Weighted clusters for the spin-1/2 Heisenberg model on a bond-depleted simple cubic lattice, J = (1, 1, 1, 1)

Spins 1/2 sit on an infinite simple cubic lattice with 1/3 of its bonds removed. Its 3D cell has three sites (A1, A2, B), and A1(1,0,0) is A1 shifted by (1,0,0) cells. Each cell's six bonds form four symmetry classes:
class 1, J₁ = 1: A1–A1(1,0,0), A2–A2(1,0,0) (making chains)
class 2, J₂ = 1: B–B(0,1,0) (making chains)
class 3, J₃ = 1: A1–B(0,0,−1), A2–B (making three-site paths)
class 4, J₄ = 1: A1–A2 (making dimers)
H = Σ J Sᵢ·Sⱼ counts each bond once, with ħ = 1. Bound the ground-state energy per site, e.

Bounds are rounded outwards (lower ones down, upper ones up). Unless stated otherwise, gaps and percentages come from the printed numbers.

Let c₁, c₂, c₃, c₄ be the means of ⟨S·S⟩ over each class. Then e = (2/3)c₁ + (1/3)c₂ + (2/3)c₃ + (1/3)c₄. Adding angular momenta shows 2c₂ + 2c₃ ≥ −3/2 on a four-arm star (B, A2, A1(0,0,1), B(0,1,0), B(0,−1,0)) and 2c₁ + c₃ + c₄ ≥ −3/2 on a four-arm star (A1, A2, A1(1,0,0), A1(−1,0,0), B(0,0,−1)). Multiplying by 1/6 and 1/3 and summing gives e ≥ −0.7500.

Any state bounds e from above. These repeat a unit along the given cell vectors, perhaps with commuting or disjoint gates on top, so that interval arithmetic can evaluate them on the infinite lattice.
optimized unit | repeated by | e ≤
six unentangled spins | (1,1,0) (1,0,−1) (1,−1,0) | −0.5 + 10⁻⁶
six spins with 12 commuting gates exp(−iθSᶻSᶻ), one a bond, in local axes | (1,1,0) (1,0,−1) (1,−1,0) | −0.6394
one 16-site and one 8-site cluster | (2,2,0) (2,−2,0) (0,1,1) | −0.5951
one 16-site and one 8-site cluster joined by six 4-site gates | (2,2,0) (2,−2,0) (0,1,1) | −0.6422

For Anderson's cluster bound, spread one cell's total couplings, 2 for c₁, 1 for c₂, 2 for c₃ and 1 for c₄, over the matching terms in a cluster, to make an operator W. Averaged over its symmetry copies, ⟨W⟩ = 3e in the ground state, so e ≥ λ/3 for its lowest eigenvalue λ. The weights can be tuned, and other terms added with weights that cancel over equivalent places, since neither changes that average. These are five of 38 clusters tried with tuned weights, each the best trade-off of bound and simplicity in its size range, except IV, picked as a weaker contrast:
I, a class-3 bond with its six neighbours and one further site: A1, B(0,0,−1), A1(−1,0,0), A1(1,0,0), B(0,1,−1), B(0,−1,−1), A2(0,0,−1), A2, A2(−1,0,0)
II, A1 with its four neighbours and six further sites: A1, A2, B(0,0,−1), A2(0,0,−1), B, A1(1,0,0), A1(−1,0,0), A2(1,0,0), A2(−1,0,0), B(0,1,−1), B(0,−1,−1)
III, A1 with its four neighbours and eight further sites: A1, A2, B(0,0,−1), A2(0,0,−1), B, A1(1,0,0), A1(−1,0,0), A2(1,0,0), A2(−1,0,0), B(0,1,−1), B(0,−1,−1), A1(2,0,0), A1(−2,0,0)
IV, B with its four neighbours and eight further sites: B, A2, A1(0,0,1), B(0,1,0), B(0,−1,0), A1, A2(0,0,1), A2(1,0,0), A2(−1,0,0), A1(1,0,1), A1(−1,0,1), B(1,0,0), B(−1,0,0)
V, a class-4 bond with its six neighbours and eight further sites: A1, A2, B, B(0,0,−1), A1(1,0,0), A1(−1,0,0), A2(1,0,0), A2(−1,0,0), A1(2,0,0), A1(−2,0,0), A2(2,0,0), A2(−2,0,0), B(0,1,0), B(0,−1,0), B(0,1,−1), B(0,−1,−1)

The table has certified lower bounds on e, with the number of free weights in brackets. The gap is from a row's best bound to the best trial state's energy, relative to that energy's magnitude, 0.6422.
cluster | sites | bonds by class | equal weights | tuned weights | added pair terms | added four-site terms | gap | seconds
I | 9 | 3+2+2+2 | −0.8005 | −0.7428 (4) | −0.7348 (10) | −0.7347 (61) | 14% | 0.3
II | 11 | 4+2+3+3 | −0.7700 | −0.7257 (4) | −0.7203 (10) | −0.7202 (61) | 12% | 0.7
III | 13 | 6+2+3+3 | −0.7652 | −0.7172 (5) | −0.7036 (14) | not run | 9.6% | 1
IV | 13 | 4+2+6+2 | −0.7935 | −0.7268 (1) | −0.7220 (3) | −0.7207 (11) | 12% | 0.9
V | 16 | 8+4+2+5 | −0.8513 | −0.7436 (3) | −0.7296 (7) | not run | 14% | 9
On III, tuned weights close 39% of the gap from −0.7652 and added pair terms 11%. The 13 sites of III beat the 16 of V by 0.026.

Number the sites of III from 1 to 13. Each row's terms share its weight evenly.
for | terms | equal weight | mean in a ground state of that W | tuned weight
c₁ | 1–6, 1–7 | 2/3 | −0.284 | 1.26
c₁ | 2–8, 2–9 | 2/3 | −0.254 | 0.51
c₁ | 6–12, 7–13 | 2/3 | −0.482 | 0.23
c₂ | 3–10, 3–11 | 1 | −0.345 | 1
c₃ | 1–3 | 2/3 | −0.333 | 1.19
c₃ | 2–5 | 2/3 | −0.595 | 0.28
c₃ | 3–4 | 2/3 | −0.443 | 0.53
c₄ | 1–2 | 1/3 | −0.224 | 0.82
c₄ | 6–8, 7–9 | 2/3 | −0.422 | 0.18
Equal weights let c₃ be −0.595 on 2–5 but −0.333 on the equivalent 1–3. Tuning gives these two terms the weights 0.28 and 1.2, and both means become −0.371 in a mixture of the tuned W's lowest states. For total Sᶻ = 1/2, 3/2, 5/2, 7/2, 9/2, W's lowest levels are −2.1516, −2.1516, −2.1516, −1.9088, −1.5170, and no other sector goes below the least of them. With these rounded weights, interval Cholesky factorization proves W ≥ −2.1516, so e ≥ −0.7172.

That optimum still tells apart operators that the lattice makes equivalent. Added terms equalize the sets (a), (b) and (c) in turn, each the best of up to four tried, using five of the nine further free weights.
set | added terms | mean just before its turn | weight
(a) | S·S on 1–12, 1–13 | 0.179 | −0.53
(a) | S·S on 6–7 | 0.228 | 0.382
(a) | S·S on 8–9 | 0.243 | 0.148
(b) | S·S on 1–10, 1–11 | 0.216 | −0.379
(b) | S·S on 4–10, 4–11 | 0.250 | 0.379
(c) | S·S on 1–8, 1–9 | 0.200 | −0.574
(c) | S·S on 2–6, 2–7 | 0.214 | 0.387
(c) | S·S on 8–12, 9–13 | 0.234 | 0.187
The nine earlier weights are now 1.568, 0.361, 0.071, 1, 1.263, 0.204, 0.533, 0.949, 0.051. With this rounding, W ≥ −2.1131, so e ≥ −0.7044, a gain of 0.0128. With unrounded weights, the three steps bring 55%, 26% and 19% of the gain. The table's −0.7036 comes from a separate certificate, with all 14 free weights tuned to seven decimals.

The best lower bound is the table's entry for III with added pair terms, whose certificate isn't printed. So −0.7036 ≤ e ≤ −0.6422, which is 0.1422 to 0.2036 below the unentangled state's −0.5. Quantum Monte Carlo on 1200 sites at temperature 1/40 gives an uncertified −0.6583 ± 0.0001, 74% of the way from the lower bound to the upper.
uncertified mean | optimum of cluster III | best trial state | difference × coefficient in e
c₁ | −0.3458 | −0.3300 | 0.0105
c₂ | −0.3681 | −0.3035 | 0.0215
c₃ | −0.3531 | −0.3094 | 0.0291
c₄ | −0.3446 | −0.3444 | 0.0001
The last column adds up to 0.0612, which differs from cluster III's gap of 0.0614 owing to rounding.

Retuning cluster III, without added terms, at other values of J₂ gives these bounds, beside its uncertified means:
J₂ | e ≥ | c₁ | c₂ | c₃ | c₄
0.25 | −0.6429 | −0.34 | −0.21 | −0.44 | −0.32
0.5 | −0.6636 | −0.34 | −0.28 | −0.42 | −0.33
0.75 | −0.6889 | −0.35 | −0.32 | −0.39 | −0.33
1.25 | −0.7479 | −0.36 | −0.38 | −0.35 | −0.35
1.5 | −0.7804 | −0.36 | −0.40 | −0.33 | −0.36
2 | −0.8492 | −0.37 | −0.43 | −0.30 | −0.37
Used as a trial state at another J₂, the original ground state has energy e + ((1/3)c₂)(J₂ − 1), which can't be below that row's bound. Since e ≤ −0.6422, J₂ = 2 gives c₂ ≥ (−0.8492 + 0.6422)/(1/3) ≥ −0.621 and J₂ = 0.25 gives c₂ ≤ (−0.6429 + 0.6422)/(−0.25) ≤ 0.003.